A sum of squares for eight Majorana fermions with seven couplings

The γᵢ are Hermitian, with γᵢγⱼ + γⱼγᵢ = 2δᵢⱼ, and act on 16 states, of both fermion parities. A string is a Hermitian product such as iγ₁γ₂, and squares to 1. Enclose the lowest eigenvalue E₀ of
  (a) H = iγ₃γ₇ − γ₁γ₂γ₆γ₈ − γ₁γ₃γ₄γ₈ − γ₁γ₃γ₅γ₆ + γ₁γ₄γ₇γ₈ + γ₁γ₅γ₇γ₈ − γ₃γ₄γ₅γ₇
  (b) H = iγ₃γ₇ + γ₁γ₂γ₆γ₈ + γ₁γ₃γ₄γ₈ + γ₁γ₃γ₅γ₆ + 2γ₁γ₄γ₇γ₈ − 2γ₁γ₅γ₇γ₈ − 2γ₃γ₄γ₅γ₇
  (c) H = 2iγ₃γ₇ + 3γ₁γ₂γ₆γ₈ + 2γ₁γ₃γ₄γ₈ − 2γ₁γ₃γ₅γ₆ − 2γ₁γ₄γ₇γ₈ + 2γ₁γ₅γ₇γ₈ + γ₃γ₄γ₅γ₇

Bounds are rounded outwards (lower ones down, upper ones up). Percentages come from the rounded numbers as printed.

(a) Giving each term its own lowest eigenvalue, E₀ ≥ −7. The aim is to write the energy as a constant plus squares A†A, whose means cannot be negative. Take
  A₁ = 3 − 10γ₁γ₃γ₄γ₈ + 3γ₃γ₄γ₅γ₇ + 3γ₃γ₇ + 3iγ₁γ₄γ₇γ₈ − 3γ₄γ₅γ₆γ₈
    A₁†A₁ = 145 − 60γ₁γ₃γ₄γ₈ + 18γ₃γ₄γ₅γ₇ + 60iγ₃γ₇ + 60γ₁γ₄γ₇γ₈ − 18γ₄γ₅γ₆γ₈ + 60γ₁γ₅γ₇γ₈ − 60γ₁γ₃γ₅γ₆ − 18γ₃γ₆γ₇γ₈
Let W = A₁†A₁, and compare it with the energy term by term:
operator | coefficient in W | in 60H
iγ₃γ₇ | 60 | 60
γ₁γ₂γ₆γ₈ | 0 | −60
γ₁γ₃γ₄γ₈ | −60 | −60
γ₁γ₃γ₅γ₆ | −60 | −60
γ₁γ₄γ₇γ₈ | 60 | 60
γ₁γ₅γ₇γ₈ | 60 | 60
γ₃γ₄γ₅γ₇ | 18 | −60
γ₄γ₅γ₆γ₈ | −18 | 0
γ₃γ₆γ₇γ₈ | −18 | 0
1 | 145 | 0
So 60H = W − 145 − 60γ₁γ₂γ₆γ₈ − 78γ₃γ₄γ₅γ₇ + 18γ₄γ₅γ₆γ₈ + 18γ₃γ₆γ₇γ₈. As ⟨W⟩ ≥ 0 and no string's mean exceeds 1 in size, E₀ ≥ (−145 − 60 − 78 − 18 − 18)/60 = −319/60 ≥ −5.3167.

For an upper bound, start from the state with γ₁γ₃γ₅γ₆ = γ₃γ₄γ₅γ₇ = γ₁γ₃γ₄γ₈ = γ₁γ₂γ₆γ₈ = 1. With c = cos θ and s = sin θ, U = exp(iθG/2) has U†PU = cP + i·sPG if P anticommutes with G. Apply U in turn for
  G = iγ₃γ₇, c₁ = 24/25, s₁ = 7/25
  G = γ₁γ₅γ₆γ₇, c₂ = 24/25, s₂ = 7/25
Only products of the fixed strings have nonzero means in the starting state, so ⟨iγ₃γ₇⟩ = −c₁s₂ = −168/625, ⟨γ₁γ₂γ₆γ₈⟩ = ⟨γ₃γ₄γ₅γ₇⟩ = 1, ⟨γ₁γ₃γ₄γ₈⟩ = ⟨γ₁γ₃γ₅γ₆⟩ = c₁c₂ = 576/625, ⟨γ₁γ₄γ₇γ₈⟩ = −s₁ = −7/25, ⟨γ₁γ₅γ₇γ₈⟩ = −c₁c₂ = −576/625. This gives ⟨H⟩ = −168/625 − 1 − 576/625 − 576/625 − 7/25 − 576/625 − 1 = −5.3136.

Hence −5.3167 ≤ E₀ ≤ −5.3136, a gap of 0.058% of the trial energy's depth below the spectrum's mean (at 0). Numerically (uncertified) E₀ ≈ −5.31662, so the upper bound has 97% of the slack.

(b) Term by term, E₀ ≥ −10. Take
  A₁ = 9 + 2iγ₃γ₇ + 2γ₁γ₃γ₄γ₈ + 2γ₁γ₃γ₅γ₆ + 4γ₁γ₄γ₇γ₈ − 4γ₁γ₅γ₇γ₈
    A₁² = 125 + 36iγ₃γ₇ + 36γ₁γ₃γ₄γ₈ + 36γ₁γ₃γ₅γ₆ + 72γ₁γ₄γ₇γ₈ − 72γ₁γ₅γ₇γ₈ − 8γ₄γ₅γ₆γ₈ + 16γ₃γ₄γ₅γ₇ − 16γ₃γ₆γ₇γ₈
Let W = A₁²:
operator | in W | in 36H
iγ₃γ₇ | 36 | 36
γ₁γ₂γ₆γ₈ | 0 | 36
γ₁γ₃γ₄γ₈ | 36 | 36
γ₁γ₃γ₅γ₆ | 36 | 36
γ₁γ₄γ₇γ₈ | 72 | 72
γ₁γ₅γ₇γ₈ | −72 | −72
γ₃γ₄γ₅γ₇ | 16 | −72
γ₄γ₅γ₆γ₈ | −8 | 0
γ₃γ₆γ₇γ₈ | −16 | 0
1 | 125 | 0
So 36H = W − 125 + 36γ₁γ₂γ₆γ₈ − 88γ₃γ₄γ₅γ₇ + 8γ₄γ₅γ₆γ₈ + 16γ₃γ₆γ₇γ₈. Thus E₀ ≥ (−125 − 36 − 88 − 8 − 16)/36 = −91/12 ≥ −7.5834.

For an upper bound, start from the state with γ₁γ₃γ₅γ₆ = γ₁γ₂γ₆γ₈ = −1, γ₃γ₄γ₅γ₇ = γ₁γ₅γ₇γ₈ = 1. Apply U in turn for
  G = iγ₄γ₅, c₁ = 15/17, s₁ = 8/17
  G = γ₁γ₃γ₅γ₈, c₂ = 24/25, s₂ = 7/25
Then ⟨iγ₃γ₇⟩ = −c₁s₂ = −21/85, ⟨γ₁γ₂γ₆γ₈⟩ = −1, ⟨γ₁γ₃γ₄γ₈⟩ = ⟨γ₁γ₃γ₅γ₆⟩ = −c₁c₂ = −72/85, ⟨γ₁γ₄γ₇γ₈⟩ = −s₁ = −8/17, ⟨γ₁γ₅γ₇γ₈⟩ = c₁c₂ = 72/85, ⟨γ₃γ₄γ₅γ₇⟩ = 1. This gives ⟨H⟩ = −21/85 − 1 − 72/85 − 72/85 + 2·(−8/17) − 2·(72/85) − 2 = −644/85 ≤ −7.5764.

Hence −7.5834 ≤ E₀ ≤ −7.5764, a gap of 0.092% of the trial energy's depth below the spectrum's mean (at 0). Numerically E₀ ≈ −7.58258, so the upper bound has 88% of the slack.

(c) Term by term, E₀ ≥ −14. Take
  A₁ = 3 − 10γ₁γ₃γ₅γ₆ − 3iγ₁γ₅γ₆γ₇ + 3γ₄γ₅γ₆γ₈ − 3γ₃γ₆γ₇γ₈ − 3γ₃γ₄γ₅γ₆γ₇γ₈
    A₁†A₁ = 145 − 60γ₁γ₃γ₅γ₆ + 18γ₄γ₅γ₆γ₈ − 18γ₃γ₆γ₇γ₈ + 60iγ₃γ₇ + 60γ₁γ₃γ₄γ₈ + 60γ₁γ₅γ₇γ₈ − 60γ₁γ₄γ₇γ₈ − 18γ₃γ₄γ₅γ₇
Let W = A₁†A₁:
operator | in W | in 30H
iγ₃γ₇ | 60 | 60
γ₁γ₂γ₆γ₈ | 0 | 90
γ₁γ₃γ₄γ₈ | 60 | 60
γ₁γ₃γ₅γ₆ | −60 | −60
γ₁γ₄γ₇γ₈ | −60 | −60
γ₁γ₅γ₇γ₈ | 60 | 60
γ₃γ₄γ₅γ₇ | −18 | 30
γ₄γ₅γ₆γ₈ | 18 | 0
γ₃γ₆γ₇γ₈ | −18 | 0
1 | 145 | 0
So 30H = W − 145 + 90γ₁γ₂γ₆γ₈ + 48γ₃γ₄γ₅γ₇ − 18γ₄γ₅γ₆γ₈ + 18γ₃γ₆γ₇γ₈. Thus E₀ ≥ (−145 − 90 − 48 − 18 − 18)/30 = −319/30 ≥ −10.6334.

For an upper bound, start from the state with γ₁γ₃γ₅γ₆ = 1, γ₁γ₃γ₄γ₈ = γ₁γ₂γ₆γ₈ = γ₁γ₅γ₇γ₈ = −1. Apply U in turn for
  G = iγ₃γ₇, c₁ = 24/25, s₁ = 7/25
  G = γ₁γ₅γ₆γ₇, c₂ = 24/25, s₂ = 7/25
Then ⟨iγ₃γ₇⟩ = −c₁s₂ = −168/625, ⟨γ₁γ₂γ₆γ₈⟩ = ⟨γ₃γ₄γ₅γ₇⟩ = −1, ⟨γ₁γ₃γ₄γ₈⟩ = ⟨γ₁γ₅γ₇γ₈⟩ = −c₁c₂ = −576/625, ⟨γ₁γ₃γ₅γ₆⟩ = c₁c₂ = 576/625, ⟨γ₁γ₄γ₇γ₈⟩ = s₁ = 7/25. This gives ⟨H⟩ = 2·(−168/625) + 3·(−1) + 2·(−576/625) − 2·(576/625) − 2·(7/25) + 2·(−576/625) − 1 = −10.6272.

Hence −10.6334 ≤ E₀ ≤ −10.6272, a gap of 0.058% of the trial energy's depth below the spectrum's mean (at 0). Numerically E₀ ≈ −10.63325, so the upper bound has 98% of the slack.